Barta and Temple with polynomials for a Coulomb-plus-linear potential in a disc

(a) A particle in the unit disc, with ψ = 0 on the boundary, has H = −∇² + V with V = 3/r + 2r (ħ²/2m = 1). E₀ is its lowest energy with angular momentum ℓ = 1. Enclose E₀.
(b) As in (a), with V = 3/r + 8r.
(c) As in (a), with V = 3/r + 30r.

Bounds are rounded outwards (lower ones down, upper ones up), the second level without V is rounded down, and energy variances are rounded up. Gaps and percentages come from the rounded numbers as printed.

(a) Writing ψ = re^(iθ)f(r) makes f a radial function in 4 dimensions, with ∇²f = f″ + 3f′/r and weight r³.

If f > 0 inside, Barta's inequality gives E₀ ≥ inf U, where U = Hf/f.

For f = (1 − r)(1 + r/2) = 1 − r/2 − r²/2, Hf = 9/(2r) + 5/2 + r/2 − r² − r³, and
  r(1 − r)(2 + r)(U − 18) = 9 − 31r + 19r² + 16r³ − 2r⁴ = (r − 1/2)²[r(14 − 2r) + 63/2] + 2(r − 3/4)² ≥ 0
so E₀ ≥ 18.

For f = (1 − r)(1 + 31r/16 − 29r²/16) = 1 + 15r/16 − 15r²/4 + 29r³/16, Hf = 3/(16r) + 525/16 − 583r/16 + 117r²/16 − 15r³/2 + 29r⁴/8, and
  r(16 + 31r − 29r²)(U − 21) = 3 + 192r − 706r² + 671r³ − 58r⁴ = r(r − 7/12)²(1810/3 − 58r) + (141/8)(r − 2/5)² + 9/50 + 863r/1080 ≥ 0
so E₀ ≥ 21.

Without V the second level of this sector is j² > 49, with j the second zero of the Bessel function of order 1. As
  r(V − 5) = 3 − 5r + 2r² = (1 − r)(3 − 2r) ≥ 0
H's second level is E₁ ≥ 49 + 5 = 54 = ρ. If E₁ ≥ ρ, then (H − E₀)(H − ρ) ≥ 0, so a state of mean energy η < ρ and variance σ² gives Temple's bounds η − σ²/(ρ − η) ≤ E₀ ≤ η.

For f = 1 − r, (H − 22)f = 6/r − 25 + 24r − 2r². Averaging over the normalized measure, ⟨rⁿ⟩ = 4/(n + 4). Then
  ‖f‖² = ⟨1 − 2r + r²⟩ = 1 − 8/5 + 2/3 = 1/15
  (f, (H − 22)f) = ⟨6/r − 31 + 49r − 26r² + 2r³⟩ = 8 − 31 + 196/5 − 52/3 + 8/7 = 1/105
  ‖(H − 22)f‖² = ⟨36/r² − 300/r + 913 − 1224r + 676r² − 96r³ + 4r⁴⟩ = 72 − 400 + 913 − 4896/5 + 1352/3 − 384/7 + 2 = 379/105
so η = 22 + (1/105)/(1/15) = 155/7 and σ² = (379/105)/(1/15) − (1/7)² = 2652/49. Thus E₀ ≥ 155/7 − (2652/49)/(54 − 155/7) = 4559/223 > 20.44.

So 21.00 ≤ E₀ ≤ 22.15, a gap of 7.8% of the kinetic energy (14.8). Numerically (uncertified) E₀ ≈ 21.819. On the same scale the lower bounds 18.00, 21.00 and 20.44 miss it by 26%, 5.5% and 9.3%, and the upper by 2.2%.

(b) For f = (1 − r)(1 − r/2) = 1 − 3r/2 + r²/2, Hf = 15/(2r) − 17/2 + 19r/2 − 12r² + 4r³, and
  r(2 − r)(1 − r)(U − 133/6) = 15 − 184r/3 + 171r²/2 − 277r³/6 + 8r⁴ = (r − 2/3)²(1 − r)(55/2 − 8r) + (64/9)(r − 5/8)² ≥ 0
so E₀ ≥ 133/6 > 22.166.

For f = (1 − r)(1 + 3r/2 − 3r²/2) = 1 + r/2 − 3r² + 3r³/2, Hf = 3/(2r) + 51/2 − 47r/2 + 17r²/2 − 24r³ + 12r⁴, and
  r(2 + 3r − 3r²)(U − 24) = 3 + 6r − 65r² + 96r³ − 24r⁴ = (r − 1/2)²[r(72 − 24r) + 12] + r² ≥ 0
so E₀ ≥ 24.

As
  r(V − 39/4) = 3 − 39r/4 + 8r² = 8(r − 39/64)² + 15/512 ≥ 0
H's second level is E₁ ≥ 49 + 39/4 > 58 = ρ.

For f = 1 + r − 4r² + 2r³, (H − 25)f = 10 − 59r + 114r² − 82r³ + 16r⁴. Averaging over the normalized measure, ⟨rⁿ⟩ = 4/(n + 4). Then
  ‖f‖² = ⟨1 + 2r − 7r² − 4r³ + 20r⁴ − 16r⁵ + 4r⁶⟩ = 1 + 8/5 − 14/3 − 16/7 + 10 − 64/9 + 8/5 = 43/315
  (f, (H − 25)f) = ⟨10 − 49r + 15r² + 288r³ − 640r⁴ + 572r⁵ − 228r⁶ + 32r⁷⟩ = 10 − 196/5 + 10 + 1152/7 − 320 + 2288/9 − 456/5 + 128/11 = 104/3465
  ‖(H − 25)f‖² = ⟨100 − 1180r + 5761r² − 15092r³ + 22992r⁴ − 20584r⁵ + 10372r⁶ − 2624r⁷ + 256r⁸⟩ = 100 − 944 + 11522/3 − 8624 + 11496 − 82336/9 + 20744/5 − 10496/11 + 256/3 = 86/495
so η = 25 + (104/3465)/(43/315) = 11929/473 and σ² = (86/495)/(43/315) − (104/473)² < 1.23. Thus E₀ ≥ 11929/473 − 1.23/(58 − 11929/473) > 25.182.

So 25.182 ≤ E₀ ≤ 25.220, a gap of 0.26% of the kinetic energy (14.7). Numerically (uncertified) E₀ ≈ 25.2160. On the same scale the lower bounds 22.166, 24.000 and 25.182 miss it by 21%, 8.3% and 0.23%, and the upper by 0.027%.

(c) For f = (1 − r)(1 − 3r/5) = 1 − 8r/5 + 3r²/5, Hf = 39/(5r) − 48/5 + 159r/5 − 48r² + 18r³, and
  r(5 − 3r)(U − 69/2) = 39 − 363r/2 + 507r²/2 − 90r³ = (r − 1/2)²(150 − 90r) + (27/2)(r − 1/3)² ≥ 0
so E₀ ≥ 69/2 = 34.5.

As
  r(V − 75/4) = 3 − 75r/4 + 30r² = 30(r − 5/16)² + 9/128 ≥ 0
H's second level is E₁ ≥ 49 + 75/4 > 67 = ρ.

For f = 1 − r − r²/2 + r³/2, (H − 37)f = 6/r − 36 + 58r − 10r² − 67r³/2 + 15r⁴. Averaging over the normalized measure, ⟨rⁿ⟩ = 4/(n + 4). Then
  ‖f‖² = ⟨1 − 2r + 2r³ − 3r⁴/4 − r⁵/2 + r⁶/4⟩ = 1 − 8/5 + 8/7 − 3/8 − 2/9 + 1/10 = 23/504
  (f, (H − 37)f) = ⟨6/r − 42 + 91r − 47r² − 141r³/2 + 165r⁴/2 − 13r⁵/4 − 97r⁶/4 + 15r⁷/2⟩ = 8 − 42 + 364/5 − 94/3 − 282/7 + 165/4 − 13/9 − 97/10 + 30/11 = 191/13860
  ‖(H − 37)f‖² = ⟨36/r² − 432/r + 1992 − 4296r + 3682r² + 1432r³ − 4866r⁴ + 2410r⁵ + 3289r⁶/4 − 1005r⁷ + 225r⁸⟩ = 72 − 576 + 1992 − 17184/5 + 7364/3 + 5728/7 − 2433 + 9640/9 + 3289/10 − 4020/11 + 75 = 4913/6930
so η = 37 + (191/13860)/(23/504) = 47187/1265 and σ² = (4913/6930)/(23/504) − (382/1265)² < 15.5. Thus E₀ ≥ 47187/1265 − 15.5/(67 − 47187/1265) > 36.78.

So 36.78 ≤ E₀ ≤ 37.31, a gap of 3.6% of the kinetic energy (14.9). Numerically (uncertified) E₀ ≈ 37.206. On the same scale the lower bounds 34.50 and 36.78 miss it by 18% and 2.9%, and the upper by 0.70%.